Using the spin of an open shell in a 2-RDM bound: 5 electrons in 5 orbitals of the radical cation of hydrogen cyanide with its C–N bond stretched to 1.30 Å

CHN⁺, the radical cation of hydrogen cyanide (SMILES C#N), with its C–N bond stretched from 1.12 to 1.30 Å. It lies along z. We keep 5 electrons in 5 atom-centred combinations of ROHF/6-31G* orbitals of the doublet, and freeze the other 8. They are 1 = sp(N), 2 = px(C), 3 = px(N), 4 = py(C), 5 = py(N).

H = Σ h_pq E_pq + ½ Σ (pq|rs)(E_pq E_rs − δ_qr E_ps), where E_pq = a_p†a_q + b_p†b_q, and a and b annihilate up and down electrons. Our bounds are for this finite model, defined by these rounded integrals, with h_pq = h_qp, (pq|rs) = (qp|rs) = (rs|pq) and all others zero. All energies are in millihartree.
h11 = −3285, h22 = −2161, h33 = −3044, h44 = −2160, h55 = −3048, h23 = −121, h45 = −126
(11|11) = 785, (11|22) = 304, (11|33) = 677, (11|44) = 304, (11|55) = 677, (22|22) = 628, (22|33) = 357, (22|44) = 564, (22|55) = 349, (33|33) = 747, (33|44) = 348, (33|55) = 672, (44|44) = 630, (44|55) = 358, (55|55) = 750
(12|12) = 3, (13|13) = 109, (14|14) = 3, (15|15) = 108, (23|23) = 6, (24|24) = 33, (25|25) = 1, (34|34) = 1, (35|35) = 38, (45|45) = 6
(11|23) = −18, (11|45) = −17, (22|23) = −3, (22|45) = −2, (33|23) = −8, (33|45) = −6, (44|23) = −3, (44|45) = −2, (55|23) = −7, (55|45) = −6
(12|13) = −11, (14|15) = −11, (23|45) = 4, (24|35) = 4, (25|34) = 1

How cheaply can we narrow the window on the energy E of the lowest doublet, and how much comes from its spin alone? The variational 2-RDM (two-electron reduced density matrix) lower bound, or bootstrap, is a semidefinite program. Its unknowns are the one- and two-body moments (expectation values), and it minimizes ⟨H⟩ under conditions that the true state meets. The moments that it finds, the minimizer, need not be those of any state. They can be taken real, and averaged over spin rotations and the changes of orbitals' signs that leave H unchanged. For an open shell, averaging over rotations makes the program smaller but the bound weaker. We start with the sum rules ⟨N⟩ = 5, ⟨E_pq N⟩ = 5⟨E_pq⟩ and ⟨S²⟩ = ¾, and with ⟨O†O⟩ ≥ 0 for every O that removes two electrons (the P condition), adds two (Q) or moves one (G). Our plan from the start is to take the state with Sz = S in place of the average over rotations. In the first step we compare that with some cheap conditions, and then we set a target for the gap. At each later step we try further conditions, going on to larger ones, up to a limit, if none gains much. We shortlist them by their results, and from that list keep the cheapest that meets the target, or else the cheapest that gains at least three quarters as much as the best.

For orbital 1, say, α1 = a1†a1, β1 = b1†b1, α1′ = 1 − α1, n1 = E11, q1 = n1 − 1, S1 is its spin, and z1 and s1 project on zero and single occupation. A configuration lists the number of electrons in each orbital. The upper bound comes from a trial state, here the lowest doublet eigenvector, at −9896.09. Its main configurations, with their weights rounded down, are 21101 42.6%, 21110 22.8%, 20210 14.6%, 22001 9.9%, 20201 7.2%, 22010 1.6%. Numbers are computed in floating point unless they are called proved. Proved bounds are rounded outwards. Unproved energies and gains can be off by 1 in their last digit, as we round them so that they add up. Working uses the printed numbers, an expectation value given without working uses the unrounded moments, and a 0 may be a small number rounded.

Step 1. P, Q and G give −9918.16, which leaves a gap of 22.07. We show a few of the moments, rounded, in units of 10⁻³. We mostly pick ones that differ a lot from the trial state's, or that a test below depends on.
moment | meaning | trial state | minimizer
q5 | excess electrons in py(N) | −384 | −142
S1·S3 | spin correlation of sp(N) and px(N) | 0 | 5
S1·S5 | spin correlation of sp(N) and py(N) | 0 | 6
S2·S3 | spin correlation of px(C) and px(N) | −492 | −279
S3·S5 | spin correlation of px(N) and py(N) | 28 | 46
S4·S5 | spin correlation of py(C) and py(N) | 0 | −264
E45 | an electron from py(N) to py(C) | 455 | 669
Against the trial state, the minimizer changes the terms of H that move no electrons by −4.2. Among the others, it saves most on moving an electron from py(N) to py(C) (−67.7).

In this step we search separately for inequalities that involve the total spin, and reserve up to two numbered tests for them, even if other kinds of test promise more. To find the other numbered tests, we scan thousands of simple inequalities and equations at the minimizer, and pick a few that it breaks, favouring short ones with a large estimated gain.

(1) While sp(N) holds one electron, the other orbitals have spin 0 or 1, to make ½ in all. Then S1·S = ½(S² + S1² − (S − S1)²) is ¾ or −¼. So S1·S ≤ ¾ s1.
⟨S1·S⟩ = ⟨¾ s1 + S1·S2 + S1·S3 + S1·S4 + S1·S5⟩ = ¾(1) + (−1) + 5 + (−2) + 6 = 8.75
⟨¾ s1 − S1·S⟩ = ¾(1) − 8.75 = −8, which is impossible. The trial state gives 0.

(2) Let T = S4 + S5, the spin of py(C) and py(N), and R = S − T. They must couple to spin ½, so T·S = ½(S² + T² − R²) is 0 if T² = 0, and otherwise has these ranges: T² = ¾, −¼ to ¾; T² = 2, −½ to 1. So T² − T·S ≥ 0.
⟨T·R⟩ = ⟨S1·S4 + S2·S4 + S3·S4 + S1·S5 + S2·S5 + S3·S5⟩ = −2 + (−7) + (−15) + 6 + (−17) + 46 = 11
With T·S = T² + T·R, ⟨T² − T·S⟩ = ⟨−T·R⟩ = −11, which is impossible. The trial state gives 2.7. Mixing in 11/13.7 ≈ 80% of the trial state would repair it, so alone it can close at most that much of the gap.

(3) X = α4 + β4 + α5 + β5 − α1′ − 1 takes integer values, so X(X − 1) ≥ 0.
⟨½X(X − 1)⟩ = ⟨1 + 2 α1′ − α4 − β4 − α5 − β5 − α1′α4 − α1′β4 − α1′α5 − α1′β5 + α4β4 + α4α5 + β4α5 + α4β5 + β4β5 + α5β5⟩ = 1000 + 2(31) − 328 − 328 − 429 − 429 − 14 − 13 − 23 − 26 + 53 + 0 + 176 + 176 + 0 + 105 = −18, which is impossible. The trial state gives 2.1.

Erdahl's T1 condition is ⟨O†O + OO†⟩ ≥ 0 for any sum O of products of three annihilators. The three-body terms cancel. T2 is like T1, but for products of a creator followed by two annihilators. Braces limit O to some orbitals. Three sets in braces give the orbitals for each of O's three factors. Doublet or quartet limits O to that spin. We can ask that a few orbitals have a positive reduced density matrix, with only the electron numbers and spins that the other orbitals can complete. Its higher moments are new unknowns, shared with any other condition on those orbitals.
A condition's cost is its number of Lagrange multipliers: one for an equation or inequality, and r(r + 1)/2 for each spin block with r rows, which makes 1000 for P, Q and G. Its least eigenvalue is that of its matrix at the current minimizer, in the moments' units, with a row for each distinct product of operators. Its gain is the rise in the bound when we add it and solve again. A density matrix has a row for each allowed state. Higher moments are chosen to make the least eigenvalue as large as possible, even where kept conditions share them.
Instead of averaging over rotations, we can take the member |ψ⟩ of the multiplet with Sz = S. Its up and down moments are then separate unknowns, the sum rules say that N↑ − 3, N↓ − 2 and S₊ = Σ a_p†b_p annihilate it, and each block has one change in Sz instead of one spin.
To search for good orbitals for a type of condition, we estimate the gains of many choices, solve with up to three of the most promising, and list the best. Other candidates may just take the orbitals of a numbered test. In all we solve with 19 conditions, and list 11.
condition | cost | least eigenvalue | gain
(2) alone | 1 | – | 0.11
(1) alone | 1 | – | 0.07
(1) for every choice of orbitals | 5 | – | 0.07
(2) for every choice of orbitals | 10 | – | 0.16
(3) for every choice of orbitals | 30 | – | 0.86
quartet T2 on {1,2,3} | 45 | −8.3 | 0.44
T1 on {1}{2,4}{3,5} | 46 | −11 | 6.43
T2 on {2,3,4,5}†{5}{4,5} | 88 | −7.3 | 0.48
density matrix of {2,4,5} | 103 | −1.6 | 5.25
density matrix of {1,4,5} | 103 | −1.6 | 3.77
P, Q and G for Sz = S | 2795 | – | 13.19
Taking Sz = S gains most in this table, but we put a low cap on the others' cost. Adding all of T1 instead would gain 11.35 at a cost of 875. As planned, we take Sz = S from now on, and the gap falls to 8.88. We set a target of 1.5.

Step 2. The unit is now 10⁻⁴.
moment | meaning | trial state | minimizer
α3 − β3 | spin density of px(N) | 356 | 3071
α5 − β5 | spin density of py(N) | 5976 | 3324
S2·S3 | spin correlation of px(C) and px(N) | −4919 | −2728
S4·S5 | spin correlation of py(C) and py(N) | 0 | −2499
E45 | an electron from py(N) to py(C) | 4553 | 6555

(4) X = α4 + α5 − β3 takes integer values, so X(X − 1) ≥ 0.
⟨½X(X − 1)⟩ = ⟨β3 − β3α4 − β3α5 + α4α5⟩ = 2805 − 1519 − 1413 + 78 = −49, which is impossible. The trial state gives 25.3.

(5) In a doublet, the spins of px(C) and px(N) are correlated equally along every axis, since S2·S3 − 3 S2z S3z has spin 2, which can't couple ½ to ½.
⟨S2·S3 − 3 S2z S3z⟩ = ⟨−½ α2α3 + ½ β2α3 + ½ α2β3 − a2†b3†b2a3 − ½ β2β3⟩ = −½(77) + ½(1977) + ½(1709) − 1825 − ½(0) = −20.5, which is impossible.

T2′ extends T2 by letting each of its two squares add its own single annihilators, on any of the same orbitals, to O. Spin-resolved P, Q and G count only the part of O|ψ⟩ whose spin equals its Sz = M ≥ 0. With O′ = [S₊, O] and O″ = [S₊, O′], its squared norm is ⟨O†O⟩ − ⟨O′†O′⟩/(2M + 2) + ⟨O″†O″⟩/(2(2M + 2)(2M + 3)). The quadrupole sum rules say that all two-body operators of spin 2 have zero expectation in a doublet.
We solve with 14 conditions, and list 10.
condition | cost | least eigenvalue | gain
(4) for every choice of orbitals | 30 | – | 0.33
quadrupole sum rules | 55 | – | 0.77
T1 on {1,2,3} | 92 | −62 | 0.93
T2′ on {5}†{2}{3} | 92 | −49 | 0.21
T2 on {4,5}†{2,3}{2,3} | 116 | −107 | 1.02
density matrix of {2,3,4} | 205 | – | 2.56
density matrices of all pairs | 260 | – | 0.61
spin-resolved P | 380 | 0 | 0.00
spin-resolved Q | 380 | −2.0 | 0.04
spin-resolved G | 1600 | −26 | 1.02
We keep the density matrix of {2,3,4}, and the gap falls to 6.32.

Step 3.
moment | meaning | trial state | minimizer
z1 | sp(N) empty | 87 | 142
α3 − β3 | spin density of px(N) | 356 | 3504
α5 − β5 | spin density of py(N) | 5976 | 2917
S1·S5 | spin correlation of sp(N) and py(N) | 0 | 29
S4·S5 | spin correlation of py(C) and py(N) | 0 | −2831

(6) W = S1·S2 − 3 S1·S5 vanishes unless sp(N) has an unpaired electron. If only orbital 2 has one too, W ≥ −¾, and if only 5 has, W ≥ −¾. If both have, W is −½ in the quartet and ½ ± ½√13 in the doublets. So, rounding down, W ≥ −(11/8) s1.
⟨(11/8) s1 + S1·S2 − 3 S1·S5⟩ = (11/8)(15) + (−12) − 3(29) ≈ −78, which is impossible. The trial state gives 0.

(7) The spin of py(N) can couple to sp(N) only while that holds one electron, and S1·S5 is −¾ in a singlet and ¼ in a triplet. So S1·S5 ≤ ¼ s1.
⟨¼ s1 − S1·S5⟩ = ¼(15) − 29 = −25.25, which is impossible. The trial state gives 0.

We solve with 15 conditions, and list 12.
condition | cost | least eigenvalue | gain
(7) alone | 1 | – | 0.22
(7) for every choice of orbitals | 20 | – | 0.26
quadrupole sum rules | 55 | – | 0.49
(6) for every choice of orbitals | 60 | – | 0.21
T2 on {2,3}†{4}{4,5} | 78 | −51 | 0.39
T1 on {1,4,5} | 92 | −58 | 0.79
T2′ on {3}†{4}{5} | 92 | −33 | 0.19
density matrix of {2,4,5} | 205 | – | 3.71
density matrices of all pairs | 260 | – | 0.32
spin-resolved Q | 380 | −5.7 | 0.07
spin-resolved P | 380 | −1.3 | 0.01
spin-resolved G | 1600 | −35 | 0.82
We keep the density matrix of {2,4,5}, and the gap falls to 2.61.

Step 4.
moment | meaning | trial state | minimizer
z1 | sp(N) empty | 87 | 125
α3 − β3 | spin density of px(N) | 356 | 2787
α5 − β5 | spin density of py(N) | 5976 | 3513
S4·S5 | spin correlation of py(C) and py(N) | 0 | −2154
E45 | an electron from py(N) to py(C) | 4553 | 6425
Against the trial state, the minimizer changes the terms of H that move no electrons by −0.20. Among the others, it saves most on moving an electron from py(N) to py(C) (−59.15).

(8) W = S1·S4 − 2 S1·S5 vanishes unless sp(N) has an unpaired electron. If only orbital 4 has one too, W ≥ −¾, and if only 5 has, W ≥ −½. If both have, W is −¼ in the quartet and ¼ ± ½√7 in the doublets. So, rounding down, W ≥ −(9/8) s1.
⟨(9/8) s1 + S1·S4 − 2 S1·S5⟩ = (9/8)(5) + (−13) − 2(12) ≈ −31, which is impossible. The trial state gives 0.

(9) The spin of sp(N) can't pair fully with px(C) and py(C) at once. They have spin j ≤ 1, and its product with a spin ½ is at least −(j + 1)/2. So S1·(S2 + S4) ≥ −s1.
⟨s1 + S1·S2 + S1·S4⟩ = 5 + (−12) + (−13) = −20, which is impossible. The trial state gives 0.

We solve with 17 conditions, and list 12. From a long list like this one we also drop some at random, but never the best of all.
condition | cost | least eigenvalue | gain
(9) alone | 1 | – | 0.04
(9) for every choice of orbitals | 30 | – | 0.04
quadrupole sum rules | 55 | – | 0.25
(8) for every choice of orbitals | 60 | – | 0.07
T1 on {1,2,3} | 92 | −19 | 0.13
T2′ on {3}†{4}{3,5} | 162 | −4.1 | 0.00
density matrix of {1,4,5} | 205 | – | 0.36
density matrix of {1,3,5} | 205 | – | 0.65
spin-resolved Q | 380 | −2.1 | 0.02
spin-resolved P | 380 | 0 | 0.00
density matrices of {1,2,3}, {1,2,5} and {1,3,5} | 615 | – | 1.05
spin-resolved G | 1600 | −26 | 0.16
We keep the density matrices of {1,2,3}, {1,2,5} and {1,3,5}, and the gap falls to 1.56.

Step 5.
moment | meaning | trial state | minimizer
q5 | excess electrons in py(N) | −3844 | −1558
α3 − β3 | spin density of px(N) | 356 | 2938
α5 − β5 | spin density of py(N) | 5976 | 3349
S4·S5 | spin correlation of py(C) and py(N) | 0 | −2291
E45 | an electron from py(N) to py(C) | 4553 | 6547

(10) This tests the amplitude for moving two electrons from px(C) and py(N) to px(N) and py(C) with the T1 operators u = a4a5b5, v = a3b3a4, w = a2b3a5 and x = a1b1a5, writing (u,v) for ⟨u†v + vu†⟩.
(u,u) = ⟨α4α5β5 + α4′α5′β5′⟩ = ⟨1 − α4 − α5 − β5 + α4α5 + α4β5 + α5β5⟩ = 43
(v,v) = ⟨α3β3α4 + α3′β3′α4′⟩ = ⟨1 − α3 − β3 − α4 + α3β3 + α3α4 + β3α4⟩ = 2606
(w,w) = ⟨α2β3α5 + α2′β3′α5′⟩ = ⟨1 − α2 − β3 − α5 + α2β3 + α2α5 + β3α5⟩ = 3061
(x,x) = ⟨α1β1α5 + α1′β1′α5′⟩ = ⟨α5 + α1′β1′ − α1′α5 − β1′α5⟩ = 5820
(u,v) = ⟨a5†b5†b3a3⟩ = −172
(u,w) = ⟨−a4†b5†b3a2⟩ = −120
(u,x) = ⟨−a4†b5†b1a1⟩ = −495
(v,w) = ⟨a3†a4†a5a2⟩ = 2777
(v,x) = 0
(w,x) = ⟨a2†b3†b1a1⟩ = 450
For O = 10u + 6v − 5w + x, (O,O) = 100(43) + 36(2606) + 25(3061) + 5820 + 120(−172) − 100(−120) + 20(−495) − 60(2777) + 12(0) − 10(450) = −9199, which is impossible. The trial state gives 3061. So alone it can close at most 9199/12260 ≈ 75% of the gap.

(11) In a doublet, the spins of px(C) and py(N) are correlated equally along every axis, since S2·S5 − 3 S2z S5z has spin 2, which can't couple ½ to ½.
⟨S2·S5 − 3 S2z S5z⟩ = ⟨−½ α2α5 + ½ β2α5 + ½ α2β5 − a2†b5†b2a5 − ½ β2β5⟩ = −½(2870) + ½(1794) + ½(1298) − 169 − ½(18) = −67, which is impossible.

We solve with 9 conditions, and list 7.
condition | cost | least eigenvalue | gain
(10) alone | 1 | – | 0.23
quadrupole sum rules | 55 | – | 0.29
T1 on {1,4,5} | 92 | −14 | 0.03
T2′ on {1,2} | 216 | 0.33 | 0.00
spin-resolved P | 380 | −4.0 | 0.00
spin-resolved Q | 380 | −5.7 | 0.01
spin-resolved G | 1600 | −36 | 0.18
We keep (10) alone, and the gap falls to 1.33.

That meets the target. All three spin-resolved conditions and the quadrupole sum rules, in place of our additions, would leave 7.35. Leaving out each addition in turn would lose 3.29, 3.48, 1.11 and 0.23. For comparison, P, Q and G for Sz = S would leave 5.00 with all of T1 at a cost of 2660, or 1.40 with all of T2′ at a cost of 36960.

For the conditions that we kept, the Lagrange multipliers write H as a constant plus terms with nonnegative expectation values (a sum-of-squares certificate, too long to print). Rounding them and the trial state, checking in exact arithmetic and rounding the result outwards proves −9897.43 ≤ E ≤ −9896.09.
Evaluating the certificate in the trial state shows where the remaining gap is, rounded so as to add up: 0.40 in P, 0.07 in Q, 0.33 in G, 0.14 in the density matrix of {2,3,4}, 0.15 in the density matrix of {2,4,5}, 0.15 in the density matrices of {1,2,3}, {1,2,5} and {1,3,5} and 0.09 in (10).